Positive operators on two qubits: is AB + BA ≥ 0?

X, Y, Z are Pauli matrices, and a string is a product of them. Show that A and B are nonnegative, and decide whether AB + BA ≥ 0, as it would be for numbers.
  (a) A = 6 + 3X₁ + Z₁X₂ + 2Z₂; B = 8 + 3X₂ − 4Z₁X₂ − 2Z₁Z₂
  (b) A = 6 − X₁ − 2Z₁X₂ − 4Z₂; B = 4 + 2X₂ + Z₁X₂ + 2Z₁Z₂
  (c) A = 3 + X₁ + Z₁X₂ − Z₂; B = 7 + 4X₂ + 2Z₁X₂ + Z₁Z₂
  (d) A = 5 − X₁ − Z₁X₂ − 3Z₂; B = 7 + X₂ + 4Z₁X₂ − Z₁Z₂

Bounds are rounded outwards (lower ones down, upper ones up).

(a) A sum Σ aP of mutually anticommuting strings squares to Σ a², so it is at least −√(Σ a²). Splitting the terms into such groups,
  3X₁ + Z₁X₂ ≥ −√(9 + 1) = −√10
  2Z₂ ≥ −2
and A ≥ 4 − √10 ≥ 0.83. Likewise
  −4Z₁X₂ − 2Z₁Z₂ ≥ −√(16 + 4) = −2√5
  3X₂ ≥ −3
and B ≥ 5 − 2√5 ≥ 0.52. If A and B commuted, that would settle it. But AB − BA = 24iY₁X₂ + 12iY₁Z₂ + 16iY₂ − 16iZ₁Y₂.

Anticommuting pairs drop out of the symmetric product: AB + BA = 88 + 18X₁X₂ + 48X₁ − 2Z₁ − 32Z₁X₂ + 32Z₂ + 36X₂ − 24Z₁Z₂. The question is whether M = AB + BA = 88 + 2H is nonnegative, where H = 9X₁X₂ + 24X₁ − Z₁ − 16Z₁X₂ + 16Z₂ + 18X₂ − 12Z₁Z₂.

Take the state (unnormalized, with Z = 1 on ↑):
  2|↑↓⟩ + 2|↓↑⟩ − 5|↓↓⟩ on sites 1 and 2, with ⟨X₁⟩ = ⟨X₂⟩ = −20/33, ⟨Z₁⟩ = ⟨Z₂⟩ = −25/33, ⟨X₁X₂⟩ = 8/33, ⟨Z₁X₂⟩ = 20/33, ⟨Z₁Z₂⟩ = 17/33
This gives ⟨H⟩ = 9·(8/33) + 24·(−20/33) + 25/33 − 16·(20/33) + 16·(−25/33) + 18·(−20/33) − 12·(17/33) = −1667/33 ≤ −50.5151. Then ⟨M⟩ = 88 + 2·(−1667/33) = −430/33 ≤ −13.0303, so the inequality is false. M's least eigenvalue (uncertified) is about −13.280.

(b) Grouping the terms,
  −2Z₁X₂ − 4Z₂ ≥ −√(4 + 16) = −2√5
  −X₁ ≥ −1
and A ≥ 5 − 2√5 ≥ 0.52. Likewise
  2X₂ + 2Z₁Z₂ ≥ −√(4 + 4) = −2√2
  Z₁X₂ ≥ −1
and B ≥ 3 − 2√2 ≥ 0.17. But AB − BA = 2iY₁X₂ + 4iY₁Z₂ − 8iY₂ − 8iZ₁Y₂.

Now AB + BA = 44 − 4X₁X₂ − 8X₁ − 24Z₁ − 4Z₁X₂ − 32Z₂ + 24X₂ + 24Z₁Z₂. The question is whether M = AB + BA = 44 + 4H is nonnegative, where H = −X₁X₂ − 2X₁ − 6Z₁ − Z₁X₂ − 8Z₂ + 6X₂ + 6Z₁Z₂.

Take the state:
  7|↑↑⟩ − 4|↑↓⟩ + 4|↓↑⟩ − |↓↓⟩ on sites 1 and 2, with ⟨X₁⟩ = 32/41, ⟨Z₁⟩ = ⟨Z₂⟩ = 24/41, ⟨X₂⟩ = −32/41, ⟨X₁X₂⟩ = −23/41, ⟨Z₁X₂⟩ = −24/41, ⟨Z₁Z₂⟩ = 9/41
This gives ⟨H⟩ = 23/41 − 2·(32/41) − 6·(24/41) + 24/41 − 8·(24/41) + 6·(−32/41) + 6·(9/41) = −491/41 ≤ −11.9756. Then ⟨M⟩ = 44 + 4·(−491/41) = −160/41 ≤ −3.9024, so the inequality is false. M's least eigenvalue is about −3.924.

(c) Grouping the terms,
  Z₁X₂ − Z₂ ≥ −√(1 + 1) = −√2
  X₁ ≥ −1
and A ≥ 2 − √2 ≥ 0.58. Likewise
  4X₂ + Z₁Z₂ ≥ −√(16 + 1) = −√17
  2Z₁X₂ ≥ −2
and B ≥ 5 − √17 ≥ 0.87. But AB − BA = −4iY₁X₂ − 2iY₁Z₂ − 10iY₂ − 4iZ₁Y₂.

Now AB + BA = 46 + 8X₁X₂ + 14X₁ + 6Z₁ + 26Z₁X₂ − 14Z₂ + 24X₂ + 6Z₁Z₂. The question is whether M = AB + BA = 46 + 2H is nonnegative, where H = 4X₁X₂ + 7X₁ + 3Z₁ + 13Z₁X₂ − 7Z₂ + 12X₂ + 3Z₁Z₂.

Take the state:
  5|↑↑⟩ − 4|↑↓⟩ − 2|↓↑⟩ on sites 1 and 2, with ⟨X₁⟩ = −4/9, ⟨Z₁⟩ = 37/45, ⟨X₂⟩ = ⟨Z₁X₂⟩ = −8/9, ⟨Z₂⟩ = 13/45, ⟨X₁X₂⟩ = 16/45, ⟨Z₁Z₂⟩ = 1/9
This gives ⟨H⟩ = 4·(16/45) + 7·(−4/9) + 3·(37/45) + 13·(−8/9) − 7·(13/45) + 12·(−8/9) + 3·(1/9) = −347/15 ≤ −23.1333. Then ⟨M⟩ = 46 + 2·(−347/15) = −4/15 ≤ −0.2666, so the inequality is false. M's least eigenvalue is about −0.334.

(d) Grouping the terms,
  −Z₁X₂ − 3Z₂ ≥ −√(1 + 9) = −√10
  −X₁ ≥ −1
and A ≥ 4 − √10 ≥ 0.83. Likewise
  4Z₁X₂ − Z₁Z₂ ≥ −√(16 + 1) = −√17
  X₂ ≥ −1
and B ≥ 6 − √17 ≥ 1.87. But AB − BA = 8iY₁X₂ − 2iY₁Z₂ − 8iY₂ − 24iZ₁Y₂.

Now AB + BA = 62 − 2X₁X₂ − 14X₁ + 4Z₁ + 26Z₁X₂ − 42Z₂ + 10X₂ − 10Z₁Z₂. The question is whether M = AB + BA = 62 + 2H is nonnegative, where H = −X₁X₂ − 7X₁ + 2Z₁ + 13Z₁X₂ − 21Z₂ + 5X₂ − 5Z₁Z₂.

Take the state:
  7|↑↑⟩ − 2|↑↓⟩ + 3|↓↑⟩ on sites 1 and 2, with ⟨X₁⟩ = 21/31, ⟨Z₁⟩ = 22/31, ⟨X₂⟩ = ⟨Z₁X₂⟩ = −14/31, ⟨Z₂⟩ = 27/31, ⟨X₁X₂⟩ = −6/31, ⟨Z₁Z₂⟩ = 18/31
This gives ⟨H⟩ = 6/31 − 7·(21/31) + 2·(22/31) + 13·(−14/31) − 21·(27/31) + 5·(−14/31) − 5·(18/31) = −1006/31 ≤ −32.4516. Then ⟨M⟩ = 62 + 2·(−1006/31) = −90/31 ≤ −2.9032, so the inequality is false. M's least eigenvalue is about −3.196.